The anatomy of a DQG certificate for BCl₂⁻, (14e, 10o)

The model geometry is C2v, with these bond lengths in Å: each B–Cl 1.92. Angle: Cl1–B–Cl2 102°. H is the Coulomb Hamiltonian of 14 electrons in the 10 natural orbitals of a ¹A₁ CASSCF/def2-SVP solution, with 13 inner orbitals (6 a₁, 1 a₂, 1 b₁, 5 b₂) kept full. This finite model is defined by its integrals in double precision, and its lower bounds say nothing about the continuum.

Orbitals (C2v labels; main atomic weights):
1 (a₁): nonbonding; Cl 3p 97%
2 (b₂): nonbonding; Cl 3p 98%
3 (a₂): nonbonding π; Cl 3p 100%
4 (b₁): π(B–Cl); Cl 3p 91%, B 2p 9%
5 (a₁): σ(B–Cl); Cl 3p 71%, B 2s 15%
6 (b₂): σ(B–Cl); Cl 3p 78%, B 2p 20%
7 (a₁): on B; B 2s 60%, B 2p 35%
8 (b₁): B 2pπ
9 (a₁): σ*(B–Cl); B 2p 41%, Cl 3p 25%
10 (b₂): σ*(B–Cl); B 2p 64%, Cl 3p 19%, non-valence 10%

The determinant Φ with occupations |2222222000⟩ lies at −943.3851 hartree. E is H's lowest singlet eigenvalue, in millihartree (mEh) from there, and −E will be called the correlation energy. Which spin and symmetry blocks of the D, Q and G conditions carry the lower bound, and which squares hold its slack?

Energy bounds are rounded outwards (lower ones down, upper ones up). The gaps and percentages that follow come from the printed numbers, except the channels' shares in Φ and Ψ, which are rounded to add up to 100%.

⟨H⟩ is linear in the one- and two-electron density matrices (the moments), so its minimum under conditions that every state obeys is a lower bound, here certified in interval arithmetic. The minimizing moments are called the optimum. With annihilators a, occupations n = a†a and their total N, ⟨B†B⟩ ≥ 0 for any linear combination B of monomials aa (D), a†a† (Q) or a†a (G). For aaa (T1) or a†aa (T2), the three-electron terms cancel in ⟨B†B + BB†⟩ ≥ 0. T2′ is ⟨B†B + CC†⟩ ≥ 0, where C is of type a†aa and B adds single annihilators to it. The moments are spin-invariant, and obey the sum rules ⟨X(N − 14)⟩ = ⟨XS_z⟩ = 0 for X = 1 or a†a. So the 14 electrons form 28 singlet and 63 triplet pairs, and the 6 holes 6 and 9. The singlet operators are P(p,q) = (a_p↑a_q↓ + a_q↑a_p↓)/√2, P(p,p) = a_p↑a_p↓ and C(p,q) = (a†_p↑a_q↑ + a†_p↓a_q↓)/√2, and the triplets are represented by R(p,q) = a_p↑a_q↑ and M(p,q) = a†_p↑a_q↓. Each condition thus splits into a singlet and a triplet channel, which are matrices with a row for each operator.

Full CI (1,294 ¹A₁ functions) gives a state Ψ with the leading weights |2222222000⟩ 0.929, |2222220200⟩ 0.043, |2222112011⟩ 0.0058, |2222022020⟩ 0.0035, |2222202002⟩ 0.0023, |2221212101⟩ 0.0021 and occupations 1.999, 1.999, 1.996, 1.994, 1.981, 1.981, 1.906, 0.097, 0.024, 0.022. Ψ proves E ≤ −53.7827 and is numerically exact, so a lower bound's gap to that is its own slack. DQG gives E ≥ −58.45 in 0.9 s, a gap of 4.6673 mEh, or 8.7% of the correlation energy.

The multipliers found write H − L = Σ w B†B, with L the bound and w ≥ 0 in mEh, up to the sum rules and the spin average. So in Φ the squares add up to −L = 58.45 mEh. These are the largest, with the leading terms of each normalized B (all such details are uncertified).
block | terms of B that annihilate Φ | its other terms | w | ⟨B†B⟩ in Φ | product
Q singlet A₁ | 0.84 P†(7,7) − 0.39 P†(5,7) + 0.18 P†(1,7) + … | 0.19 P†(8,8) + 0.06 P†(10,10) + … | 427 | 0.041 | 17.5
G singlet A₁ | 0.65 C(5,9) − 0.57 C(6,10) − 0.27 C(4,8) + … | 0.20 C(7,7) + 0.09 C(9,5) − 0.08 C(10,6) − 0.06 C(8,4) − 0.06 C(2,2) + … | 840 | 0.020 | 16.8
G singlet B₂ | 0.54 C(6,9) − 0.41 C(5,10) + 0.28 C(3,8) + … | 0.05 C(9,6) + 0.05 C(8,3) − 0.03 C(10,5) − 0.03 C(10,7) + 0.02 C(10,1) + … | 782 | 0.0070 | 5.47
D singlet A₁ | 0.69 P(10,10) + 0.67 P(9,9) + 0.16 P(8,8) + … | 0.08 P(7,7) + 0.07 P(5,5) + 0.06 P(6,6) − 0.02 P(5,7) + 0.02 P(4,4) + … | 186 | 0.018 | 3.35
That is 74% of the sum.

In Ψ they add up to the gap, and the bound would be exact if every B annihilated Ψ. These are the largest there.
block | terms of B that annihilate Φ | its other terms | w | ⟨B†B⟩ in Ψ | product
G triplet A₁ | 0.71 M(7,7) − 0.48 M(5,7) + 0.22 M(4,8) + … | −0.01 M(10,6) + … | 370 | 0.0012 | 0.444
Q singlet A₁ | 0.84 P†(7,7) − 0.39 P†(5,7) + 0.18 P†(1,7) + … | 0.19 P†(8,8) + 0.06 P†(10,10) + … | 427 | 0.00096 | 0.410
G singlet A₁ | 0.59 C(5,9) + 0.31 C(6,10) + 0.31 C(9,9) + … | −0.28 C(7,7) + 0.25 C(5,5) + 0.07 C(6,6) + 0.05 C(2,2) − 0.05 C(3,3) + … | 201 | 0.0017 | 0.342
G singlet B₂ | 0.55 C(5,10) − 0.46 C(7,10) + 0.35 C(1,6) + … | −0.04 C(10,7) + 0.03 C(10,5) − 0.02 C(8,3) − 0.01 C(10,1) + … | 282 | 0.00095 | 0.268
That is 31% of the sum.

Each channel's share of those two sums, over all its squares before rounding, and the bound without it:
channel | rows | in Φ | in Ψ | E ≥ without it | factor on the gap
D singlet | 55 | 7% | 7% | −59.94 | ×1.32
D triplet | 45 | < 1% | < 1% | −58.45 | ×1.00
Q singlet | 55 | 43% | 20% | −68.41 | ×3.13
Q triplet | 45 | 2% | 10% | −61.89 | ×1.74
G singlet | 100 | 43% | 42% | −132.2 | ×16.8
G triplet | 100 | 5% | 21% | −62.35 | ×1.84

Without the G singlet, the optimum violates G, for example on orbitals 5, 6 [σ(B–Cl)] and 9, 10 [σ*(B–Cl)]. Take B₁ = a†₉↓a₅↓, B₂ = a†₁₀↓a₆↓ and B₃ = a†₅↑a₉↑.
rounded mean of | Ψ | optimum
B₁†B₁ = n₅↓(1−n₉↓) = n₅↓ − n₅↓n₉↓ | 0.986 | 0.967
B₂†B₂ = n₆↓(1−n₁₀↓) = n₆↓ − n₆↓n₁₀↓ | 0.985 | 0.965
B₃†B₃ = (1−n₅↑)n₉↑ = n₉↑ − n₅↑n₉↑ | 0.007 | 0.026
B₁†B₂ = a†₅↓a₉↓a†₁₀↓a₆↓ = −a†₅↓a†₁₀↓a₉↓a₆↓ | −0.006 | −0.001
B₁†B₃ = a†₅↓a₉↓a†₅↑a₉↑ = a†₅↑a†₅↓a₉↓a₉↑ | −0.061 | −0.154
B₂†B₃ = a†₆↓a₁₀↓a†₅↑a₉↑ = a†₅↑a†₆↓a₁₀↓a₉↑ | 0.044 | 0.152
For B = B₁ − B₂ + 5B₃, the last column gives ⟨B†B⟩ = 0.967 + 0.965 + 25×0.026 + 2×0.001 − 10×0.154 − 10×0.152 = −0.476, against 1.108 in Ψ.

Without the Q singlet, the optimum violates Q, for example on orbitals 7 [on B] and 8 [B 2pπ]. Take B₁ = a†₈↑a†₈↓ and B₂ = a†₇↑a†₇↓.
rounded mean of | Ψ | optimum
B₁†B₁ = (1−n₈↑)(1−n₈↓) = 1 − n₈↑ − n₈↓ + n₈↑n₈↓ | 0.948 | 0.936
B₂†B₂ = (1−n₇↑)(1−n₇↓) = 1 − n₇↑ − n₇↓ + n₇↑n₇↓ | 0.046 | 0.031
B₁†B₂ = a₈↓a₈↑a†₇↑a†₇↓ = a†₇↑a†₇↓a₈↓a₈↑ | −0.203 | −0.209
In the last column the cross term's size exceeds the Cauchy–Schwarz limit √(0.936×0.031) = 0.170. For B = B₁ + 4B₂, ⟨B†B⟩ = 0.936 + 16×0.031 − 8×0.209 = −0.240, against 0.060 in Ψ.

Without the G triplet, the optimum violates G, for example on orbital 7 [on B]. For B = a†₇↑a₇↓, B†B = (1−n₇↑)n₇↓ = n₇↓ − n₇↑n₇↓ has the mean 0.001 in Ψ, but −0.003 in that optimum.

Without the Q triplet, the optimum violates Q, for example on orbitals 5, 6 [σ(B–Cl)] and 9, 10 [σ*(B–Cl)]. Take B₁ = a†₆↑a†₁₀↑ and B₂ = a†₅↑a†₉↑.
rounded mean of | Ψ | optimum
B₁†B₁ = (1−n₆↑)(1−n₁₀↑) = 1 − n₆↑ − n₁₀↑ + n₆↑n₁₀↑ | 0.0036 | 0.0010
B₂†B₂ = (1−n₅↑)(1−n₉↑) = 1 − n₅↑ − n₉↑ + n₅↑n₉↑ | 0.0021 | −0.0007
B₁†B₂ = a₁₀↑a₆↑a†₅↑a†₉↑ = a†₅↑a†₉↑a₁₀↑a₆↑ | 0.0025 | 0.0026
The last column's −0.0007 for B₂ is already impossible, and the cross term makes it worse. For B = B₁ − B₂, ⟨B†B⟩ = 0.0010 − 0.0007 − 2×0.0026 = −0.0049, against 0.0007 in Ψ.

Without the D singlet, the optimum violates D, for example on orbitals 7 [on B], 8 [B 2pπ] and 10 [σ*(B–Cl)]. Take B₁ = a₇↓a₇↑, B₂ = a₈↓a₈↑ and B₃ = a₁₀↓a₁₀↑.
rounded mean of | Ψ | optimum
B₁†B₁ = n₇↑n₇↓ | 0.952 | 0.943
B₂†B₂ = n₈↑n₈↓ | 0.045 | 0.055
B₃†B₃ = n₁₀↑n₁₀↓ | 0.005 | 0.006
B₁†B₂ = a†₇↑a†₇↓a₈↓a₈↑ | −0.203 | −0.213
B₁†B₃ = a†₇↑a†₇↓a₁₀↓a₁₀↑ | −0.042 | −0.070
B₂†B₃ = a†₈↑a†₈↓a₁₀↓a₁₀↑ | 0.009 | −0.004
For B = B₁ + 3B₂ + 3B₃, the last column gives ⟨B†B⟩ = 0.943 + 9×0.055 + 9×0.006 − 6×0.213 − 6×0.070 − 18×0.004 = −0.278, against 0.094 in Ψ.

Dropping a single symmetry block of G gives these lower bounds, and factors on the gap.
symmetry | rows | singlet | triplet
A₁ | 30 | −126.5 (×15.6) | −61.47 (×1.65)
A₂ | 20 | −58.84 (×1.08) | −58.54 (×1.02)
B₁ | 22 | −58.99 (×1.12) | −58.50 (×1.01)
B₂ | 28 | −77.4 (×5.06) | −58.79 (×1.07)

Adding three-index channels to DQG, one at a time:
added | rows | E ≥ | gap closed | seconds
T1 doublet | 330 | −56.17 | 49% | 1.9
T1 quartet | 120 | −58.04 | 8.8% | 1.1
T2′ doublet | 1010 | −53.9044 | 97% | 12
T2′ quartet | 450 | −55.488 | 63% | 2.0
all four | 1910 | −53.9044 | 97% | 15